A donor in a flat parabolic wire

The confinement has ω_x = 1. In effective atomic units and without spin, H = ½p² + ½x² − 1/r. Enclose E, the lowest level with even parity under x → −x and even parity under y → −y, in the 2D continuum.

Bounds, including intermediate ones, are rounded outwards (lower ones down, upper ones up), and each ε up to which W ≥ 0 is proved is rounded down. Gaps and percentages come from the printed numbers.

Expanded, H = H₀ − 1/r with H₀ = ½p² + ½x². Its normal modes have Ω = 1 along x, and motion along y is free. So its spectrum in the sector starts at E₀ = 0.5.

Dropping the harmonic terms leaves the Coulomb level n = 1/2, so E ≥ −2. Giving 0.49p² to the attraction puts its level n = 1/2 at −2/0.98. Then H₀ − 0.49p² starts at 0.5·√0.02 ≥ 0.070. Together, E ≥ −1.971. From above, the trial function e^(−λr) with n, abs(m) = 1/2, 0 has ⟨H⟩ = 0.5λ² − 2λ + 0.375/λ², and λ = 2.1 gives E ≤ −1.909.

To prove E ≥ ε, show that H − ε has no negative eigenvalue. For a share t of the kinetic energy, write H − ε = [t(p² + λ²)/2 − 1/r] + W. The bracket is diagonal in the Sturmians, which are Coulomb functions with the common exponent λ and ⟨1/r⟩ = 1. Its entries are tλn − 1, with n = radial nodes + |m| + ½, so only the first few are negative. If W ≥ 0, then W ≥ WP(PWP)⁻¹PW for any projector P (Aronszajn), and with P on a few Sturmians that leaves a finite matrix. For one function φ, with w = ⟨s, Wφ⟩ on each Sturmian s, the determinant changes sign, so that one negative eigenvalue is lifted, if ⟨φ, Wφ⟩ + Σw²/(tλn − 1) < 0. Sturmians left out of a table have w = 0.

Take t = 0.867, λ = 2.2 and ε = −1.918. Then H₀ − 0.4335p² starts at 0.5·√0.133 ≥ 0.18234. That is at least ε + tλ²/2 = 0.18014, so W ≥ 0. For the single Sturmian φ with n, abs(m) = 1/2, 0,
  Wφ = [0.1463/r − 0.502 + ½x²]φ.
The table has each operator's element between s and φ at λ = 1. By scaling, w is their sum with the weights −0.502/2.2 ≈ −0.22818 and 0.5/2.2³ ≈ 0.046957, plus 0.1463 for s = φ.
s (n, abs(m)) | overlap | x² | w | tλn − 1 | w²/(tλn − 1)
1/2, 0 | 1/2 | 3/8 | 0.04982 | −0.0463 | −0.05361
3/2, 0 | −1/2 | −9/8 | 0.06126 | 1.8611 | 0.002016
5/2, 0 | 0 | 9/8 | 0.05283 | 3.7685 | 7.406e-4
5/2, 2 | 0 | 5√3/8 | 0.05083 | 3.7685 | 6.856e-4
7/2, 0 | 0 | −3/8 | −0.01761 | 5.6759 | 5.5e-5
7/2, 2 | 0 | −√15/8 | −0.02273 | 5.6759 | 9.1e-5
The last column and ⟨φ, Wφ⟩ = 0.04982 add up to −2.0e-4 < 0. That lifts the bracket's only negative entry, so E ≥ −1.918.

Now P takes all Sturmians with n ≤ N. The upper bound is Rayleigh–Ritz's in the same shells, with its own λ, and both are checked in interval arithmetic.
N | functions | λ | t | lower | upper | gap/binding | seconds, given λ
1/2 | 1 | 2.2 | 0.867 | −1.9173 | −1.9099 | 0.0031 | 0.01
3/2 | 2 | 2 | 0.986 | −1.91673 | −1.9131 | 0.0015 | 0.01
5/2 | 4 | 2.2 | 0.867 | −1.916134 | −1.91589 | 1.0e-4 | 0.01
9/2 | 9 | 2.2 | 0.86 | −1.9160849 | −1.9160746 | 4.3e-6 | 0.01
13/2 | 16 | 2.5 | 0.7 | −1.91607912 | −1.91607881 | 1.3e-7 | 0.01
The binding energy obeys 2.41607881 ≤ E₀ − E ≤ 2.41607912, and relative gaps use its lower end. The earlier lower bounds fall short of the best upper one by 3.5% (free atom), 2.3% (shared kinetic energy) and 0.080% (one-function projection).

Perturbation theory from −2 adds 0.09375 at first order, and −0.009705 (|m| = 0) and −0.005188 (|m| = 2) at second order. Its total, −1.92114, is below the best lower bound by 0.21% of the binding energy.

At N = 5/2 and λ = 2.2, a small t leaves more Sturmians with tλn < 1, and a large t makes W ≥ 0 fail sooner:
t | 1/(tλ) | W ≥ 0 is proved up to ε = | lower
0.09 | 5.05 | 0.259 | none found
0.2 | 2.27 | −0.037 | −1.9192
0.5 | 0.909 | −0.857 | −1.91649
0.867 | 0.524 | −1.916 | −1.916134
0.93 | 0.489 | −2.119 | −2.119

The best Ritz function's moments (uncertified), with the first trial's in brackets, are ⟨1/r⟩ ≈ 4.14 (4.20), ⟨x²⟩ ≈ 0.154 (0.170) and ⟨y²⟩ ≈ 0.176 (0.170). The weights of abs(m) = 0 and 2 are 0.99924 and 7.6e-4.

Other levels, bounded the same way:
sector | level | lower | upper | level − E ≥ | ≤
odd in x, even in y | 1 | 0.7704 | 0.7705 | 2.6864 | 2.6866
even in x, odd in y | 1 | 0.1465 | 0.1466 | 2.0625 | 2.0627
odd in x, odd in y | 1 | 1.2336 | 1.2337 | 3.1496 | 3.1498

The sector's lowest level of H + gx² is concave in g, and its slope is the mean ⟨x²⟩. So the chords between lower bounds at ±g and E ≤ −1.91607881 enclose that mean.
g | lower at g | lower at −g | mean ≥ | ≤
0.1 | −1.90090738 | −1.93167926 | 0.1517 | 0.1561
0.01 | −1.91454354 | −1.91761897 | 0.15352 | 0.15402
0.002 | −1.91577166 | −1.91638674 | 0.15357 | 0.15397